Lehmann's bounds on four ³Σ⁺ levels of Li₃He⁹⁺ (line, R = 1 bohr)

Two electrons move in the continuum around fixed nuclei: Li(1), Li(2), He and Li(3) lie on a line in that order, with spacing R, where R = 1. In atomic units Ĥ = h₁ + h₂ + 1/r₁₂, with h = −∇²/2 − 3/r_Li(1) − 3/r_Li(2) − 2/r_He − 3/r_Li(3). Energies omit the nuclear repulsion, 2·6/1 + 9/1 + 6/2 + 9/2 + 9/3 = 31.5. The point group is C∞v, of whose rotations about the z axis only multiples of 45° are used to sort the states. In the sector ³Σ⁺ (totally symmetric), the levels are E₀ ≤ E₁ ≤ …, with each multiplet counted once. Enclose the lowest few together.

Energy bounds are rounded outwards (lower ones and ρ down, upper ones up), and certified gaps are rounded up. Heights above E₀ and their percentages come from the printed bounds.

The states of h below −2.97 are counted by the eigenvalues above 1 of its Birman–Schwinger kernel. Expanding that in 2024 Sturmians, with a bound on the rest, shows that eigenvalue number 25 is at most 0.979, so there are only 24: 10×σ + 5×π + 2×δ. Gaussian orbitals |i⟩ approximate those, and π + 2×σ more allow for correlation. Bounds on their residuals prove h ≥ Σ eᵢ|i⟩⟨i| − 2.97(1 − P), where P projects on all 28. These are the main ones used below, with their radius about the centre of charge, their mean inverse distance from each kind of centre (which shows where they sit) and their e:

orbital | √⟨r²⟩ | ⟨1/r_Li(1)⟩ | ⟨1/r_Li(2)⟩ | ⟨1/r_He⟩ | ⟨1/r_Li(3)⟩ | e
1σ | 0.831 | 1.26 | 2.73 | 1.04 | 0.51 | −11.221
2σ | 1.30 | 0.96 | 0.80 | 1.52 | 1.75 | −9.608
3σ | 1.43 | 2.05 | 1.22 | 0.78 | 1.18 | −8.932
4σ | 1.24 | 0.81 | 1.21 | 1.77 | 1.53 | −7.443
5σ | 1.5 | 0.68 | 0.91 | 0.79 | 0.49 | −5.096

Without repulsion a configuration has its bare energy, the sum of its e. A state with an electron outside P is only known to lie above −11.221 − 2.97 = −14.191, a ceiling on every bound from these orbitals. Bazley's projection restores part of the repulsion: by Cauchy–Schwarz, 1/r₁₂ is at least the operator that is (Q r₁₂ Q)⁻¹ on a set Q of configurations and 0 elsewhere, so that replacement lowers every level.

Alone in Q, a configuration is lifted by 1/⟨r₁₂⟩, which is less than its true ⟨1/r₁₂⟩, while the others stay at their bare energies. The lowest few are:

sector | configuration | bare | ⟨r₁₂⟩ | bare + 1/⟨r₁₂⟩ | ⟨1/r₁₂⟩
³Σ⁺ | 1σ 2σ | −11.221 − 9.608 = −20.829 | 1.713 | −20.25 | 0.683
³Σ⁺ | 1σ 3σ | −11.221 − 8.932 = −20.153 | 1.454 | −19.47 | 0.814
³Σ⁺ | 1σ 4σ | −11.221 − 7.443 = −18.664 | 1.510 | −18.00 | 0.809
³Σ⁺ | 2σ 3σ | −9.608 − 8.932 = −18.540 | 2.336 | −18.11 | 0.521
³Σ⁺ | 2σ 4σ | −9.608 − 7.443 = −17.051 | 1.520 | −16.39 | 0.794
³Σ⁺ | 3σ 4σ | −8.932 − 7.443 = −16.375 | 2.091 | −15.90 | 0.631
³Σ⁺ | 1σ 5σ | −11.221 − 5.096 = −16.317 | 1.582 | −15.68 | 0.733

That projection supplies a ρ ≤ Eₙ. Take the lowest n Ritz functions ψ of K correlated Gaussians, with upper bounds λ and residuals r = (Ĥ − λ)ψ. If their matrix of (Ĥ − x)(Ĥ − ρ) has k negative eigenvalues, then at least k levels lie between x and ρ, so Eₙ₋ₖ > x. That is Lehmann's bound. Even with half its kinetic energy, h is certified to stay above −18.2. So with T the electrons' kinetic energy and any s > 0, Ĥ + c ≥ (T + s)/2 for c = 36.4 + s/2. Dividing the product by Ĥ + c gives a weighted bound, in which (ρ + c)μ takes the place of ‖r‖² when x is near λ, for a certified μ ≥ 2⟨r|(T + s)⁻¹|r⟩. For comparison, "one by one" estimates the gap from applying that to single functions from the top down, each taking as its ρ the better of the result for the level above and Bazley's bound on it.

³Σ⁺ has 12·11/2 (σ⊗σ) + 6·5/2 (π⊗π) + 2·1/2 (δ⊗δ) = 82 configurations. With Q made from the lowest orbitals:

orbitals | size of Q | E₀ ≥ | E₁ ≥ | E₂ ≥ | E₃ ≥ | E₄ ≥
2 | 1 | −20.246 | −20.153 | −18.664 | −18.540 | −17.051
3 | 3 | −20.222 | −19.426 | −18.664 | −18.086 | −17.051
4 | 6 | −20.205 | −19.399 | −18.052 | −17.944 | −16.358
8 | 7 | −20.204 | −19.398 | −18.052 | −17.943 | −16.358
11 | 22 | −20.199 | −19.379 | −18.042 | −17.929 | −16.335
18 | 34 | −20.199 | −19.376 | −18.041 | −17.914 | −16.327
24 | 56 | −20.198 | −19.374 | −18.040 | −17.909 | −16.320
26 | 61 | −20.198 | −19.374 | −18.040 | −17.909 | −16.319
28 | 82 | −20.196 | −19.366 | −18.037 | −17.894 | −16.308

Take n = 4, ρ = −16.308, s = 10 and c = 41.4. In brackets is each Ritz value's gap to its weighted lower bound, with both rounded outwards:

K | λ₀ | λ₁ | λ₂ | λ₃ | seconds
8 | −19.721 (15.993) | −18.684 (14.394) | −16.962 (8.947) | −16.781 (6.539) | 0.5
16 | −19.983 (4.616) | −19.119 (4.266) | −17.662 (4.452) | −17.581 (4.147) | 1.1
32 | −20.122 (0.721) | −19.267 (1.109) | −17.914 (2.259) | −17.763 (2.145) | 2.0
64 | −20.166 (0.133) | −19.312 (0.251) | −17.997 (0.473) | −17.828 (0.582) | 5.9
128 | −20.174 (0.023) | −19.325 (0.036) | −18.010 (0.088) | −17.846 (0.096) | 17
256 | −20.1758 (0.0029) | −19.3266 (0.0045) | −18.013 (0.011) | −17.848 (0.014) | 59

At K = 256, the certified gaps compare with the estimates from the matrix's diagonal alone:

level | ‖r‖²/(ρ − λ) | unweighted gap | μ(ρ + c)/(ρ − λ) | weighted gap | one by one
E₀ | 3.06/3.8678 ≈ 0.79 | 0.89 | 0.000426·25.092/3.8678 ≈ 0.0028 | 0.0029 | 0.011
E₁ | 3.64/3.0186 ≈ 1.2 | 1.3 | 0.000533·25.092/3.0186 ≈ 0.0044 | 0.0045 | 0.0097
E₂ | 3.54/1.705 ≈ 2.1 | 2.2 | 0.000699·25.092/1.705 ≈ 0.010 | 0.011 | 0.11
E₃ | 3.49/1.540 ≈ 2.3 | 2.2 | 0.000778·25.092/1.540 ≈ 0.013 | 0.014 | 0.013

level | leading configurations (uncertified) | best enclosure | height above E₀
E₀ | 1σ 2σ 96% | [−20.1787, −20.1758] | —
E₁ | 1σ 3σ 96% | [−19.3311, −19.3266] | [0.8447, 0.8521] (±0.44%)
E₂ | 2σ 3σ 98% | [−18.024, −18.013] | [2.1518, 2.1657] (±0.32%)
E₃ | 1σ 4σ 98% | [−17.862, −17.848] | [2.3138, 2.3307] (±0.36%)